A wire network of seven cells at flux 1/2 per square

· · · 1 ·
2 3 4 5 ·
2 3 6 7 7
3 3 · · ·

Equal digits mark the unit squares of one cell, and thin wires follow the cells' outlines. With f = 1/2 flux quanta per square, bound the lowest eigenvalue λ of (−i d/ds − a)², where a is the vector potential along a wire and junctions are Kirchhoff. In a superconductor, λ sets the Little–Parks shift of Tc.

Bounds are rounded outwards (lower ones down, upper ones up). Percentages come from the printed bounds.

From the picture's lower left corner, the junctions are at A(1, 3), B(2, 3), C(3, 3), D(4, 3), E(2, 2), F(3, 2), G(4, 2), H(0, 1), I(2, 1), J(3, 1). A ring of length P whose flux is δ from an integer costs at least (2πδ/P)². Share out each wire's kinetic energy among rings:

cells enclosed | wires | P | flux | level | share | share×level ≥
1 | CD CD′ | 4 | 1/2 | π²/16 | 1/4 | 0.1542
3, 6 | AB AH BE EF FJ HI IJ | 12 | 5/2 | π²/144 | 1/2 | 0.0342
5, 7 | CD CF DG FJ GJ | 8 | 3/2 | π²/64 | 1/4 | 0.0385
2, 3, 4 | AB AH′ BC CF EF EI HI | 12 | 7/2 | π²/144 | 1/2 | 0.0342
4, 5, 6 | BC BE CD DG EI FG FJ IJ | 8 | 3/2 | π²/64 | 1/4 | 0.0385

No wire's shares may exceed 1 in all, and each wire collects share×level from every ring through it. The phase θ is for later.

wire | cells beside it | ℓ | θ = 2πf∫x dy | share used | cost per probability
AB | 3 | 1 | 0 | 1 | 0.0342 + 0.0342 = 0.0684
AH | 2, 3 | 3 | −2π | 1/2 | 0.0342
AH′ | 2 | 3 | 0 | 1/2 | 0.0342
BC | 4 | 1 | 0 | 3/4 | 0.0342 + 0.0385 = 0.0727
BE | 3, 4 | 1 | −2π | 3/4 | 0.0342 + 0.0385 = 0.0727
CD | 1, 5 | 1 | 0 | 3/4 | 0.1542 + 0.0385 + 0.0385 = 0.2312
CD′ | 1 | 3 | −π | 1/4 | 0.1542
CF | 4, 5 | 1 | −3π | 3/4 | 0.0385 + 0.0342 = 0.0727
DG | 5 | 1 | −4π | 1/2 | 0.0385 + 0.0385 = 0.0770
EF | 4, 6 | 1 | 0 | 1 | 0.0342 + 0.0342 = 0.0684
EI | 3, 6 | 1 | −2π | 3/4 | 0.0342 + 0.0385 = 0.0727
FG | 5, 7 | 1 | 0 | 1/4 | 0.0385
FJ | 6, 7 | 1 | −3π | 1 | 0.0342 + 0.0385 + 0.0385 = 0.1112
GJ | 7 | 4 | −5π | 1/4 | 0.0385
HI | 3 | 4 | 2π | 1 | 0.0342 + 0.0342 = 0.0684
IJ | 6 | 1 | 0 | 3/4 | 0.0342 + 0.0385 = 0.0727

The cheapest wire bounds the whole, so λ ≥ 0.0342, set by AH and AH′. From above, London's trial state has constant modulus. If its phase winds (0, 1, 2, 0, 1, 1, 1) times around the cells, its loop currents 2πj obey Kirchhoff's equations, with lengths as resistances and winding − flux as the source:

4j₁ − j₅ = −1/2
6j₂ − 3j₃ = 1 − 1
−3j₂ + 10j₃ − j₄ − j₆ = 2 − 2
−j₃ + 4j₄ − j₅ − j₆ = −1/2
−j₁ − j₄ + 4j₅ − j₇ = 1 − 1/2
−j₃ − j₄ + 4j₆ − j₇ = 1 − 1/2
−j₅ − j₆ + 6j₇ = 1 − 1

Thus j ≈ (−0.1025, 0.0026, 0.0053, −0.0719, 0.0900, 0.1170, 0.0345), and Σj×(right side) ≈ 0.1907. Times 4π², over the total length 28, this gives λ ≤ 0.2689. The windings (0, 1, 2, 1, 1, 0, 1) give the next-lowest value, 0.3215.

Solving on each wire gives an exact count. The levels below k² number Σ⌊kℓ/π⌋ plus the negative pivots of the Hermitian matrix with diagonal Σ cot kℓ and off-diagonals −Σexp(iθ)/sin kℓ.

Here every kℓ is below π, so only the pivots count.

k | pivots, A to J | count
0.2628 | 5.71, 8.55, 10.4, 7.86, 9.11, 12.2, 5.13, 0.553, 1.62, 0.0045 | 0
0.2629 | 5.70, 8.55, 10.4, 7.85, 9.11, 12.2, 5.13, 0.551, 1.60, −0.044 | 1

The count gives 0.069063 ≤ λ ≤ 0.069117. The rings reach 49% of that upper bound, and London's exceeds it by 289%.

The three methods at this and other fields:

flux f | rings' bound, best shares | λ | London's bound | windings
1/20 | 0.0164 | 0.0290 to 0.0291 | 0.0299 | (0, 0, 0, 0, 0, 0, 0)
1/10 | 0.0443 | 0.0783 to 0.0784 | 0.0816 | (0, 0, 1, 0, 0, 0, 0)
1/5 | 0.0415 | 0.136 to 0.137 | 0.183 | (0, 0, 1, 0, 0, 0, 1)
3/10 | 0.0616 | 0.147 to 0.148 | 0.262 | (0, 1, 1, 0, 0, 0, 1)
2/5 | 0.0522 | 0.111 to 0.112 | 0.294 | (0, 1, 2, 0, 1, 0, 1)
1/2 | 0.0342 | 0.069063 to 0.069117 | 0.269 | (0, 1, 2, 0, 1, 1, 1)